Closed-form bounds for a C₂₂H₁₆ hydrocarbon with four hexagons in the Hubbard model

The molecule is C₂₂H₁₆, with the SMILES C=Cc1cccc(-c2ccc3cc4ccccc4cc3c2)c1. Its 22 carbons, numbered in that order, have one π orbital each, and the 25 bonds are 1–2–…–21, 3–22, 7–22, 8–21, 11–20 and 13–18. The Hamiltonian is H = −t Σ hᵢⱼ + U Σ nᵢ↑nᵢ↓, where hᵢⱼ = Σσ (c†ᵢσ cⱼσ + h.c.) hops along a bond. Here t = 1 and U = 4, so energies are in units of t.

We bracket E₀, the lowest energy of this finite lattice model with 22 π electrons, from the bond graph and its spectrum. Working figures are rounded, while bounds come from interval arithmetic.

Bounds are rounded outwards (lower ones down, upper ones up), and working figures to the nearest. Gaps and percentages come from the printed bounds, and a percentage after “at least” is rounded down.

The graph is bipartite, with the 11 atoms 1, 3, 5, 7, 9, 11, 13, 15, 17, 19 and 21 on one sublattice and 11 on the other, so by Lieb's theorem the ground state has spin 0. Its adjacency matrix A has no zero eigenvalues, and the eigenvalues are ±x, where y = x² solves y¹¹ − 25y¹⁰ + 265y⁹ − … − 64 = 0. So x = 2.450, 2.253, 1.991, 1.630, 1.414, 1.331, 1.141, 1, 0.802, 0.655 and 0.396. Dropping the repulsion gives E₀ ≥ −2Σx ≥ −30.126.

At half filling the repulsion equals 2Σ(nᵢ − 1)². Shared equally among each atom's bonds, it leaves 25 dimers, whose lowest states are singlets at w/2 − √(w²/4 + 4), with w the mean of 4/degree over the two ends.

degrees | bonds | w | energy ≥
1 and 2 | 1 | 3 | −1.0000
2 and 2 | 6 | 2 | −1.2361
2 and 3 | 15 | 5/3 | −1.3334
3 and 3 | 3 | 4/3 | −1.4416

These add up to −32.7424, worse than dropping the repulsion. Give each atom all of its repulsion and half of each hop. Its d neighbours act as one orbital with hopping √d/2, so that star's lowest energy is 1 − √(1 + d). With one of degree 1, 14 of degree 2 and seven of degree 3, E₀ ≥ −0.4143 − 14×0.7321 − 7×1.0000 = −17.6637.

Langer and Mattis's bound splits H − 22 by spin, into two copies of Tσ + Σsᵢ(nᵢσ − ½), where Tσ is one spin's hopping and sᵢ = 2nᵢ,−σ − 1 = ±1 is conserved. With s the diagonal matrix of those signs, each is at least −½tr√(A² + 1 − (As + sA)). Changing sign on one sublattice reverses only the last term, so by concavity it can be dropped:
E₀ ≥ 22 − tr√(A² + 1) ≈ 22 − 2(2.646 + 2.465 + 2.228 + 1.912 + 1.732 + 1.665 + 1.517 + 1.414 + 1.282 + 1.195 + 1.076) = −16.264, and the certified bound is E₀ ≥ −16.265.

For upper bounds, let the two spins fill the negative levels of −A with opposite staggered potentials ±Δ. At Δ = 1.5, with ω = √(x² + Δ²), each eigenvalue ±x contributes −x²/ω to the hopping energy and Δ/ω to the total staggered moment.

x | eigenvalues | ω | x²/ω | Δ/ω
2.450 | 2 | 2.873 | 2.089 | 0.522
2.253 | 2 | 2.707 | 1.875 | 0.554
1.991 | 2 | 2.493 | 1.590 | 0.602
1.630 | 2 | 2.215 | 1.200 | 0.677
1.414 | 2 | 2.061 | 0.970 | 0.728
1.331 | 2 | 2.005 | 0.884 | 0.748
1.141 | 2 | 1.885 | 0.691 | 0.796
1.000 | 2 | 1.803 | 0.555 | 0.832
0.802 | 2 | 1.701 | 0.378 | 0.882
0.655 | 2 | 1.637 | 0.262 | 0.916
0.396 | 2 | 1.551 | 0.101 | 0.967

The hopping energy is −21.190, and the moment per atom is m = 0.7476. Each atom's double occupancy is (1 − mᵢ²)/4, and uneven moments only lower the total, so this spin-density wave's repulsion is at most 22(1 − m²) ≈ 9.704, and E₀ ≤ −11.486. A self-consistent unrestricted determinant reaches −11.534, with |n↑ − n↓| = 0.87 (1), 0.78 (12, 19), 0.77 (2, 4, 6, 10, 14, 17, 21, 22), 0.76 (5, 9, 15, 16), 0.68 (7, 8) and 0.67 (3, 11, 13, 18, 20) on the atoms in brackets.

A product of singlets puts the six-electron ground state on the hexagons {3, 4, 5, 6, 7, 22}, {8, 9, 10, 11, 20, 21} and {13, 14, 15, 16, 17, 18} (at most −3.6687 each) and the two-electron one on 1–2 (2 − √8 = −0.8284), and leaves one electron on each of atoms 12 and 19. The other six bonds average to zero, so E₀ ≤ −11.834.

With the product of singlets, −16.265 ≤ E₀ ≤ −11.834, a gap of 37% of that state's binding energy from separate atoms. A matrix-product state of bond dimension 200 reaches −14.136, so at least 51% of that gap is on the upper side. Redoing the closed-form constructions at other U, with Δ retuned (to 0, the free determinant, for U ≤ 2), gives:

U | E₀ ≥ | ≤ spin-density wave | ≤ product of singlets | gap to the best of these
0.5 | −27.540 | −27.375 | −23.591 | 0.60%
1 | −25.268 | −24.625 | −21.364 | 2.6%
2 | −21.517 | −19.125 | −17.464 | 13%
8 | −10.532 | −6.107 | −6.616 | 59%
16 | −5.925 | −3.106 | −3.427 | 73%